Counting the levels of an electron and the charges 5 and −2 under −0.5 at R = 2

An electron in ℝ³ has H = −½Δ − 5/r_A + 2/r_B in atomic units, with A and B fixed 2 apart. How many states, not counting spin, lie below E = −0.5?

Intervals for energies are rounded outwards (lower ends down, upper ends up). The percentage comes from the printed numbers.

The united atom, of charge 3, has n < 3 there, or 1 + 4 = 5 states. Separate atoms, each shifted by the other charge over R, have 1 + 4 = 5 on A under −3/2. The classical phase space holds 12.8. None of this is a proof.

With ξ = (r_A+r_B)/2, η = (r_B−r_A)/2 and axial angular momentum ±m, 2r_Ar_B(H + 0.5) splits into
X = −∂(ξ²−1)∂ + m²/(ξ²−1) + (ξ²−1) − 6ξ and Y = −∂(1−η²)∂ + m²/(1−η²) + (1−η²) − 14η.
Its positive prefactor keeps the number of negative directions, so each pair of eigenvalues with αᵢ + βⱼ < 0 is one level under −0.5, whose united-atom name has l = j+m and n = i+l+1. On Laguerre and Legendre series X and Y are diagonal plus squares. Dropping all squares gives αᵢ ≥ 2(2i+m+1) − m²/4 − 12 and βⱼ ≥ l(l+1) − 14. Keeping the squares among the first N and L coefficients raises these floors, and setting the other coefficients to zero gives ceilings. That brackets the number of levels at each m:
N | L | m=0 | m=1 | m=2 | m≥3 | states | time
0 | 0 | 0–21 | 0–15 | 0–8 | 0–4 | 0–75 | 1 ms
2 | 3 | 3–14 | 2–6 | 1 | 0 | 9–28 | 5 ms
3 | 5 | 5–7 | 3 | 1 | 0 | 13–15 | 6 ms
4 | 7 | 5–6 | 3 | 1 | 0 | 13–14 | 8 ms
5 | 9 | 5 | 3 | 1 | 0 | 13 | 10 ms

Here are the eigenvalues, each certified to a unit in its last place, and the last β with which each α has a negative sum. All of them grow with m, so the first empty m ends the list.
m = 0: α = −7.4, −3.3, 2.6, 10.6, …; β = −8.9, 0.9, 8.9, …. −7.4 pairs up to 0.9 (1sσ, 2pσ); −3.3 pairs up to 0.9 (2sσ, 3pσ); 2.6 pairs up to −8.9 (3sσ).
m = 1: α = −6.8, −1.2, 6.0, …; β = −3.3, 5.8, 13.6, …. −6.8 pairs up to 5.8 (2pπ, 3dπ); −1.2 pairs up to −3.3 (3pπ).
m = 2: α = −6.0, 0.9, …; β = 3.0, 12.1, …. −6.0 pairs up to 3.0 (3dδ).
m = 3: α = −5.0, …; β = 10.3, …. No sum is negative.
That makes exactly 5 + 2×(3 + 1) = 13 states.

Compared with the united atom, 3pπ, 3pσ, 3dδ, 3sσ and 3dπ have sunk below −0.5. The last level in is 3dπ, in [−0.569, −0.568], and the first out is 4sσ, in [−0.444, −0.443]. Phase space was 1.5% too low.

At R = 4, X's last terms become 4(ξ²−1) − 12ξ, and Y's 4(1−η²) − 28η.
m = 0: α = −10.6, −3.8, 6.4, 19.0, 33.7, …; β = −20.1, −4.9, 8.4, 19.3, …. −10.6 pairs up to 8.4 (1sσ to 3dσ); −3.8 pairs up to −4.9 (2sσ, 3pσ); 6.4 pairs up to −20.1 (3sσ); 19.0 pairs up to −20.1 (4sσ).
m = 1: α = −8.47, 0.47, 12.00, …; β = −11.86, 2.49, 14.87, …. −8.47 pairs up to 2.49 (2pπ, 3dπ); 0.47 pairs up to −11.86 (3pπ).
m = 2: α = −6.0, 4.6, …; β = −3.0, 10.7, …. −6.0 pairs up to −3.0 (3dδ).
m = 3: α = −3.3, …; β = 6.5, …. No sum is negative.
That makes exactly 7 + 2×(3 + 1) = 15 states. From R = 2, the list gains 3dσ and 4sσ.

At R = 8, X's last terms become 16(ξ²−1) − 24ξ, and Y's 16(1−η²) − 56η.
m = 0: α = −18.3, −3.9, 14.2, 35.4, 59.0, …; β = −43.4, −19.1, 2.9, 22.3, …. −18.3 pairs up to 2.9 (1sσ to 3dσ); −3.9 pairs up to 2.9 (2sσ to 4dσ); 14.2 pairs up to −19.1 (3sσ, 4pσ); 35.4 pairs up to −43.4 (4sσ).
m = 1: α = −12.2, 4.2, 24.0, 46.5, …; β = −30.5, −7.3, 13.5, …. −12.2 pairs up to −7.3 (2pπ, 3dπ); 4.2 pairs up to −7.3 (3pπ, 4dπ); 24.0 pairs up to −30.5 (4pπ).
m = 2: α = −6.0, 12.4, 33.6, …; β = −17.2, 4.9, 24.6, …. −6.0 pairs up to 4.9 (3dδ, 4fδ); 12.4 pairs up to −17.2 (4dδ).
m = 3: α = 0.4, 20.5, …; β = −3.5, 17.8, …. 0.4 pairs up to −3.5 (4fφ).
m = 4: α = 6.9, …; β = 10.9, …. No sum is negative.
That makes exactly 9 + 2×(5 + 3 + 1) = 27 states. From R = 2, the list gains 3dσ, 4fφ, 4fδ, 4dδ, 4dπ, 4dσ, 4pπ, 4pσ and 4sσ.